An electron in a layer with an electric field and a Robin wall: Temple and Lehmann bounds

In effective atomic units, H = −½ d²/dz² + 0.1z acts in the 1D continuum region 0 < z < 6, with ∂ψ/∂z = ½ψ at z = 0 and ψ = 0 at z = 6. The electric force is 0.1, towards the left wall. Enclose E, the lowest level.

Bounds, including intermediate ones, are rounded outwards (lower ones down, upper ones up). Gaps and percentages come from the printed numbers.

If E < ρ ≤ E₂, the second level, then (H − E)(H − ρ) ≥ 0. That gives Temple's E ≥ ⟨H⟩ − variance/(ρ − ⟨H⟩) whenever ⟨H⟩ < ρ. Since 0.1z ≥ 0, and the second level without it is at least 0.3803, E₂ ≥ 0.3803. For a higher floor, a polynomial with one node whose local energy Hψ/ψ is proved to exceed 0.665 shows that E₂ does too. Rounding down, take ρ = 0.66.

Put z = 6x and write ψ = f(x). On 0 < x < 1,
  Hf = [−5f″ + 216x f]/360.
The measure is dx, and f needs f′(0) = 3f(0) and f(1) = 0. The first three basis functions are
  f₁ = 1 + 3x − 4x²,  Hf₁ = 1/9 + (3/5)x + (9/5)x² − (12/5)x³
  f₂ = x² − x³,  Hf₂ = −1/36 + (1/12)x + (3/5)x³ − (3/5)x⁴
  f₃ = x³ − x⁴,  Hf₃ = −(1/12)x + (1/6)x² + (3/5)x⁴ − (3/5)x⁵
i, j | ⟨fᵢ, fⱼ⟩ | ⟨fᵢ, Hfⱼ⟩ | ⟨Hfᵢ, Hfⱼ⟩
1, 1 | 23/15 | 1349/2700 | 27481/141750
1, 2 | 1/10 | 199/4725 | 3679/162000
2, 2 | 1/105 | 41/7560 | 877/226800
1, 3 | 23/420 | 23/900 | 3581/226800
2, 3 | 1/168 | 19/5040 | 3539/1134000
3, 3 | 1/252 | 1/350 | 739/259875

Alone, f₁ has ⟨H⟩ = 1349/4140 ≈ 0.3258 and variance 0.02026. Subtracting 0.02026/0.3342 ≈ 0.0606 gives E ≥ 0.2652.
The 2×2 secular equation 365400ε² − 369180ε + 74287 = 0 has roots 0.27737 and 0.73298 (rounded up), so E ≤ 0.27737. Lehmann's vector, which maximizes the Temple bound, is near
  f = f₁ − 2f₂ = 1 + 3x − 6x² + 2x³,
  Hf = 1/6 + (13/30)x + (9/5)x² − (18/5)x³ + (6/5)x⁴,
with ⟨H⟩ = 247/820 ≈ 0.30122 and variance 0.010423. Subtracting 0.010423/0.35878 ≈ 0.02905 gives E ≥ 0.2721.
The 3×3 secular equation ε³ − 2.34370ε² + 1.50287ε − 0.256201 ≈ 0 has roots 0.27355, 0.66793 and 1.4023 (rounded up), so E ≤ 0.27355. Lehmann's vector is near
  f = 2f₁ − 11f₂ + 4f₃ = 2 + 6x − 19x² + 15x³ − 4x⁴,
  Hf = 19/36 − (1/20)x + (64/15)x² − (57/5)x³ + 9x⁴ − (12/5)x⁵,
with ⟨H⟩ = 6989/24960 ≈ 0.280008 and variance 0.002656. Subtracting 0.002656/0.3800 ≈ 0.006989 gives E ≥ 0.27301.

More polynomials close the gap, which is given relative to Δ = E₂ − E ≈ 0.392:
functions | Ritz upper | Temple with Ritz's vector | Lehmann lower | gap/Δ | seconds
1 | 0.326 | 0.265 | 0.265 | 0.16 | 0.002
2 | 0.2774 | 0.2620 | 0.2728 | 0.012 | 0.004
3 | 0.27355 | 0.27262 | 0.27307 | 0.0012 | 0.004
4 | 0.27349 | 0.27268 | 0.27328 | 5.4e-4 | 0.003
6 | 0.27341465 | 0.27341416 | 0.27341427 | 9.7e-7 | 0.007
8 | 0.273414633 | 0.273414597 | 0.273414616 | 4.3e-8 | 0.01

The lower bound that each floor gives, with three functions:
floor | ρ | Lehmann
potential's minimum | 0.3803 | 0.270345
local energy | 0.665 | 0.273191
At ρ = 0.66, raising the lower bound from 0.27307 to 0.273414616 closes 72% of the 3-function gap.

The lowest level of H + gz is concave in g, with slope ⟨z⟩. Local-energy bounds put it above 0.2749655 at g = 0.001, above 0.2718586 at g = −0.001 and below 0.2734147 at g = 0. The two chords give 1.5508 ≤ ⟨z⟩ ≤ 1.5561.